Weighted clusters for the spin-1/2 Heisenberg model on the stacked kagome lattice, J = (0.2, 1)

Spins 1/2 sit on the infinite stacked kagome lattice (identical layers directly above each other). Its 3D cell has three sites (A1 to A3), and A2(0,1,0) is A2 shifted by (0,1,0) cells. Each cell's nine bonds form two symmetry classes:
class 1, J₁ = 0.2: A1–A2, A1–A2(0,1,0), A1–A3, A1–A3(−1,1,0), A2–A3, A2–A3(−1,0,0) (in a layer, making sheets)
class 2, J₂ = 1: A1–A1(0,0,1), A2–A2(0,0,1), A3–A3(0,0,1) (between layers, making chains)
H = Σ J Sᵢ·Sⱼ counts each bond once, with ħ = 1. Bound the ground-state energy per site, e.

Bounds are rounded outwards (lower ones down, upper ones up), and a tiny safety margin can shift even round values. Unless stated otherwise, gaps and percentages come from the printed numbers.

Let c₁, c₂ be the means of ⟨S·S⟩ over each class. Then e = 0.4 c₁ + c₂. Adding angular momenta shows 2c₂ ≥ −1 on a two-arm star (A1, A1(0,0,1), A1(0,0,−1)) and c₁ + 2c₂ ≥ −5/4 on a three-arm star (A1, A2, A1(0,0,1), A1(0,0,−1)). Multiplying by 0.1 and 0.4 and summing gives e ≥ −0.6000.

Any state bounds e from above. These repeat a unit along the given cell vectors, perhaps with commuting or disjoint gates on top, so that interval arithmetic can evaluate them on the infinite lattice.
optimized unit | repeated by | e ≤
six unentangled spins | (1,0,0) (0,1,0) (0,0,2) | −0.3 + 10⁻⁶
six spins with 18 commuting gates exp(−iθSᶻSᶻ), one a bond, in local axes | (1,0,0) (0,1,0) (0,0,2) | −0.4351
one 12-site and one 6-site cluster | (1,0,2) (1,−1,−2) (0,1,−2) | −0.4306
one 12-site cluster joined by three 4-site gates | (1,0,0) (0,1,2) (0,1,−2) | −0.4547

For Anderson's cluster bound, spread one cell's total couplings, 1.2 for c₁ and 3 for c₂, over the matching terms in a cluster, to make an operator W. Averaged over its symmetry copies, ⟨W⟩ = 3e in the ground state, so e ≥ λ/3 for its lowest eigenvalue λ. The weights can be tuned, and other terms added with weights that cancel over equivalent places, since neither changes that average. These are six of 43 clusters tried with tuned weights, each the best trade-off of bound and simplicity in its size range, except II, picked as a weaker contrast:
I, a class-1 triangle with two of its twelve neighbours: A1, A2, A3, A2(0,0,1), A2(0,0,−1)
II, a square with two of its 14 neighbours: A1, A2, A2(0,0,1), A1(0,0,1), A3, A3(0,0,1)
III, a class-1 triangle with four of its twelve neighbours: A1, A2, A3, A1(0,0,1), A1(0,0,−1), A3(0,0,1), A3(0,0,−1)
IV, A1 with its six neighbours and four further sites: A1, A1(0,0,1), A1(0,0,−1), A1(0,0,2), A1(0,0,−2), A1(0,0,3), A1(0,0,−3), A2, A3, A2(0,1,0), A3(−1,1,0)
V, A1 with its six neighbours and six further sites: A1, A1(0,0,1), A1(0,0,−1), A1(0,0,2), A1(0,0,−2), A1(0,0,3), A1(0,0,−3), A1(0,0,4), A1(0,0,−4), A2, A3, A2(0,1,0), A3(−1,1,0)
VI, a class-2 bond with its ten neighbours and four further sites: A1, A1(0,0,1), A1(0,0,−1), A1(0,0,2), A1(0,0,−2), A1(0,0,3), A1(0,0,−3), A1(0,0,4), A2, A3, A2(0,1,0), A2(0,0,1), A3(0,0,1), A2(0,1,1), A3(−1,1,0), A3(−1,1,1)

The table has certified lower bounds on e, with the number of free weights in brackets. The gap is from a row's best bound to the best trial state's energy, relative to that energy's magnitude, 0.4547.
cluster | sites | bonds by class | equal weights | tuned weights | added pair terms | added four-site terms | gap | seconds
I | 5 | 3+2 | −0.6001 | −0.5388 (1) | none free | none free | 18% | <0.1
II | 6 | 6+3 | −0.7647 | none free | none free | none free | 68% | <0.1
III | 7 | 5+4 | −0.5732 | −0.5323 (2) | −0.5307 (3) | −0.5296 (6) | 16% | <0.1
IV | 11 | 6+6 | −0.5728 | −0.4985 (3) | −0.4954 (7) | −0.4949 (25) | 8.8% | 1
V | 13 | 6+8 | −0.5671 | −0.4967 (4) | −0.4940 (13) | −0.4933 (109)* | 8.5% | 44
VI | 16 | 12+11 | −0.6006 | −0.4957 (5) | −0.4910 (15) | not run | 8.0% | 21
A * marks a search that stopped early. On VI, tuned weights close 72% of the gap from −0.6006 and added pair terms 3.2%. The 5 sites of I beat the 6 of II by 0.2259.

Number the sites of V from 1 to 13. Each row's terms share its weight evenly.
for | terms | equal weight | mean in a ground state of that W | tuned weight
c₁ | 1–10, 1–11, 1–12, 1–13 | 0.8 | 0.000 | 1.037
c₁ | 10–11, 12–13 | 0.4 | −0.750 | 0.163
c₂ | 1–2, 1–3 | 0.75 | −0.418 | 1.717
c₂ | 2–4, 3–5 | 0.75 | −0.496 | 0.81
c₂ | 4–6, 5–7 | 0.75 | −0.330 | 0.382
c₂ | 6–8, 7–9 | 0.75 | −0.624 | 0.091
Equal weights let c₁ be −0.750 on 10–11 but 0.000 on the equivalent 1–10. Tuning gives these two terms the weights 0.082 and 0.26, and both means become −0.145 in a mixture of the tuned W's lowest states. For total Sᶻ = 1/2, 3/2, 5/2, 7/2, 9/2, W's lowest levels are −1.4899, −1.4899, −1.4680, −1.4389, −1.1321, and no other sector goes below the least of them. With these rounded weights, interval Cholesky factorization proves W ≥ −1.4899, so e ≥ −0.4967.

That optimum still tells apart operators that the lattice makes equivalent. Added terms equalize the sets (a), (b) and (c) in turn, each the best of up to four tried, using seven of the nine further free weights.
set | added terms | mean just before its turn | weight
(a) | S·S on 1–6, 1–7 | −0.150 | 0.374
(a) | S·S on 2–5, 3–4 | −0.201 | −0.429
(a) | S·S on 2–8, 3–9 | −0.182 | 0.055
(b) | S·S on 1–4, 1–5 | 0.196 | −0.208
(b) | S·S on 2–3 | 0.196 | −0.214
(b) | S·S on 2–6, 3–7 | 0.197 | 0.39
(b) | S·S on 4–8, 5–9 | 0.201 | 0.032
(c) | S·S on 1–8, 1–9 | 0.151 | 0.065
(c) | S·S on 2–7, 3–6 | 0.146 | 0.006
(c) | S·S on 4–5 | 0.141 | −0.071
The six earlier weights are now 1.042, 0.158, 1.932, 0.666, 0.323, 0.079. With this rounding, W ≥ −1.4822, so e ≥ −0.4941, a gain of 0.0026. With unrounded weights, the three steps bring 91%, 5% and 4% of the gain. The table's −0.4940 comes from a separate certificate, with all 13 free weights tuned to seven decimals.

The best lower bound is the table's entry for VI with added pair terms, whose certificate isn't printed. So −0.4910 ≤ e ≤ −0.4547, which is 0.1547 to 0.1910 below the unentangled state's −0.3. Diagonalizing 18 sites with periods (1,0,2) (1,−1,−2) (0,1,−2) gives an uncertified −0.4906.
uncertified mean | optimum of cluster VI | best trial state | difference × coefficient in e
c₁ | −0.1246 | −0.0651 | 0.0238
c₂ | −0.4411 | −0.4287 | 0.0124
The last column adds up to 0.0362, which differs from cluster VI's gap of 0.0363 owing to rounding.

Retuning cluster V, without added terms, at other values of J₁ gives these bounds, beside its uncertified means:
J₁ | e ≥ | c₁ | c₂
−0.4 | −0.5856 | 0.21 | −0.41
−0.2 | −0.5056 | 0.18 | −0.43
0 | −0.4516 | 0.02 | −0.45
0.4 | −0.5594 | −0.17 | −0.43
0.6 | −0.6282 | −0.18 | −0.42
1 | −0.7751 | −0.19 | −0.39
Used as a trial state at another J₁, the original ground state has energy e + (2c₁)(J₁ − 0.2), which can't be below that row's bound. Since e ≤ −0.4547, J₁ = 1 gives c₁ ≥ (−0.7751 + 0.4547)/1.6 ≥ −0.201 and J₁ = 0 gives c₁ ≤ (−0.4516 + 0.4547)/(−0.4) ≤ −0.007.